Conserved strings in an Ising model with transverse fields on some sites on a graph of five sites and seven bonds

Each site has a spin ½ with Pauli matrices X, Y, Z, and a string is a product of these. Find the lowest eigenvalue E₀, and the next, of
  (a) H = 3Z₁Z₂ + 3Z₁Z₃ + Z₁Z₄ + 3Z₂Z₅ + 3Z₃Z₄ + 3Z₃Z₅ + Z₄Z₅ − X₄
  (b) H = Z₁Z₂ + Z₁Z₃ + Z₁Z₄ − Z₂Z₅ + 3Z₃Z₄ + Z₃Z₅ + Z₄Z₅ − 4X₃
  (c) H = 2Z₁Z₂ + 4Z₁Z₃ + 4Z₁Z₄ + Z₂Z₅ + 2Z₃Z₄ + 4Z₃Z₅ + 4Z₄Z₅ − X₂ − 3X₄
  (d) H = 2Z₁Z₂ + Z₁Z₃ + Z₁Z₄ + 2Z₂Z₅ + 2Z₃Z₄ + Z₃Z₅ + Z₄Z₅ − X₂ − X₃

Lower bounds are rounded down. Percentages come from the rounded numbers as printed.

(a) A sum Σ aP of mutually anticommuting strings squares to Σ a², so it is at least −√(Σ a²). Splitting the terms into such groups,
  −X₄ + 3Z₃Z₄ ≥ −√(1 + 9) = −√10
  3Z₁Z₂ + 3Z₁Z₃ + Z₁Z₄ + 3Z₂Z₅ + 3Z₃Z₅ + Z₄Z₅ ≥ −14 (term by term)
and E₀ ≥ −14 − √10 ≥ −17.1623.

The independent strings q₁ = Z₁Z₂, q₂ = Z₁Z₃ and q₃ = Z₁Z₅ commute with each other and with every term, so each can be set to ±1. Since Z₃Z₄ = q₂·Z₁Z₄, Z₄Z₅ = q₃·Z₁Z₄, Z₁Z₂ = q₁, Z₁Z₃ = q₂, Z₂Z₅ = q₁q₃, Z₃Z₅ = q₂q₃,
  H = 3q₁ + 3q₂ + 3q₁q₃ + 3q₂q₃ + (1 + 3q₂ + q₃)Z₁Z₄ − X₄.
Here Z₁Z₄ and X₄ anticommute. In a sector their sum is traceless, and gives a square root with either sign.

Each row is a sector. Its lowest level is the constant, if any, minus the length of each vector of coefficients.
q₁ q₂ q₃ | constant | coefficients of Z₁Z₄, X₄ | lowest level
+ + + | 12 | (5, −1) | 12 − √26 ≈ 6.901
+ + − | 0 | (3, −1) | −√10 ≈ −3.162
+ − + | 0 | (−1, −1) | −√2 ≈ −1.414
+ − − | 0 | (−3, −1) | −√10 ≈ −3.162
− + + | 0 | (5, −1) | −√26 ≈ −5.099
− + − | 0 | (3, −1) | −√10 ≈ −3.162
− − + | −12 | (−1, −1) | −12 − √2 ≈ −13.414
− − − | 0 | (−3, −1) | −√10 ≈ −3.162

Each choice of the q's and of the roots' signs holds two states. So E₀ = −12 − √2 ≈ −13.4142, with two states. The next level is −12 + √2, from a positive root in the row (− − +), and the gap is 2√2 ≈ 2.8284. The first bound was 28% too low.

(b) Grouping the terms,
  −4X₃ + 3Z₃Z₄ ≥ −√(16 + 9) = −5
  Z₁Z₂ + Z₁Z₃ + Z₁Z₄ − Z₂Z₅ + Z₃Z₅ + Z₄Z₅ ≥ −6 (term by term)
and E₀ ≥ −11.

The independent strings q₁ = Z₁Z₂, q₂ = Z₁Z₄ and q₃ = Z₁Z₅ commute with each other and with every term, so each can be set to ±1. Since Z₃Z₄ = q₂·Z₁Z₃, Z₃Z₅ = q₃·Z₁Z₃, Z₁Z₂ = q₁, Z₁Z₄ = q₂, Z₂Z₅ = q₁q₃, Z₄Z₅ = q₂q₃,
  H = q₁ + q₂ − q₁q₃ + q₂q₃ + (1 + 3q₂ + q₃)Z₁Z₃ − 4X₃.
Here Z₁Z₃ and X₃ anticommute. In a sector their sum is traceless, and gives a square root with either sign.

q₁ q₂ q₃ | constant | coefficients of Z₁Z₃, X₃ | lowest level
+ + + | 2 | (5, −4) | 2 − √41 ≈ −4.403
+ + − | 2 | (3, −4) | −3
+ − + | −2 | (−1, −4) | −2 − √17 ≈ −6.123
+ − − | 2 | (−3, −4) | −3
− + + | 2 | (5, −4) | 2 − √41 ≈ −4.403
− + − | −2 | (3, −4) | −7
− − + | −2 | (−1, −4) | −2 − √17 ≈ −6.123
− − − | −2 | (−3, −4) | −7

Each choice of the q's and of the roots' signs holds two states. So E₀ = −7, with four states. The next level is −2 − √17, and the gap is 5 − √17 ≈ 0.8769. The first bound was 57% too low.

(c) Grouping the terms,
  −X₂ + 2Z₁Z₂ ≥ −√(1 + 4) = −√5
  −3X₄ + 4Z₁Z₄ ≥ −√(9 + 16) = −5
  4Z₁Z₃ + 2Z₃Z₄ + Z₂Z₅ + 4Z₃Z₅ + 4Z₄Z₅ ≥ −15 (term by term)
and E₀ ≥ −20 − √5 ≥ −22.2361.

The independent strings q₁ = Z₁Z₃ and q₂ = Z₁Z₅ commute with each other and with every term, so each can be set to ±1. Since Z₂Z₅ = q₂·Z₁Z₂, Z₃Z₄ = q₁·Z₁Z₄, Z₄Z₅ = q₂·Z₁Z₄, Z₁Z₃ = q₁, Z₃Z₅ = q₁q₂,
  H = 4q₁ + 4q₁q₂ + (2 + q₂)Z₁Z₂ − X₂ + (4 + 2q₁ + 4q₂)Z₁Z₄ − 3X₄.
Here Z₁Z₂ and X₂ anticommute, and Z₁Z₄ and X₄ anticommute, while the two groups commute. In a sector both groups and their product are traceless, so each gives a square root with either sign.

q₁ q₂ | constant | coefficients of Z₁Z₂, X₂ | coefficients of Z₁Z₄, X₄ | lowest level
+ + | 8 | (3, −1) | (10, −3) | 8 − √10 − √109 ≈ −5.603
+ − | 0 | (1, −1) | (2, −3) | −√2 − √13 ≈ −5.020
− + | −8 | (3, −1) | (6, −3) | −8 − 3√5 − √10 ≈ −17.870
− − | 0 | (1, −1) | (−2, −3) | −√2 − √13 ≈ −5.020

Each choice of the q's and of the roots' signs holds two states. So E₀ = −8 − 3√5 − √10 ≈ −17.8705, with two states. The next level is −8 − 3√5 + √10, from a positive root in the row (− +), and the gap is 2√10 ≈ 6.3246. The first bound was 24% too low.

(d) Grouping the terms,
  −X₂ + 2Z₁Z₂ ≥ −√(1 + 4) = −√5
  −X₃ + 2Z₃Z₄ ≥ −√(1 + 4) = −√5
  Z₁Z₃ + Z₁Z₄ + 2Z₂Z₅ + Z₃Z₅ + Z₄Z₅ ≥ −6 (term by term)
and E₀ ≥ −6 − 2√5 ≥ −10.4722.

The independent strings q₁ = Z₁Z₄ and q₂ = Z₁Z₅ commute with each other and with every term, so each can be set to ±1. Since Z₂Z₅ = q₂·Z₁Z₂, Z₃Z₄ = q₁·Z₁Z₃, Z₃Z₅ = q₂·Z₁Z₃, Z₁Z₄ = q₁, Z₄Z₅ = q₁q₂,
  H = q₁ + q₁q₂ + (2 + 2q₂)Z₁Z₂ − X₂ + (1 + 2q₁ + q₂)Z₁Z₃ − X₃.
Here Z₁Z₂ and X₂ anticommute, and Z₁Z₃ and X₃ anticommute, while the two groups commute. In a sector both groups and their product are traceless, so each gives a square root with either sign.

q₁ q₂ | constant | coefficients of Z₁Z₂, X₂ | coefficients of Z₁Z₃, X₃ | lowest level
+ + | 2 | (4, −1) | (4, −1) | 2 − 2√17 ≈ −6.246
+ − | 0 | (0, −1) | (2, −1) | −1 − √5 ≈ −3.236
− + | −2 | (4, −1) | (0, −1) | −3 − √17 ≈ −7.123
− − | 0 | (0, −1) | (−2, −1) | −1 − √5 ≈ −3.236

Each choice of the q's and of the roots' signs holds two states. So E₀ = −3 − √17 ≈ −7.1231, with two states. The next level is 2 − 2√17, and the gap is 5 − √17 ≈ 0.8769. The first bound was 47% too low.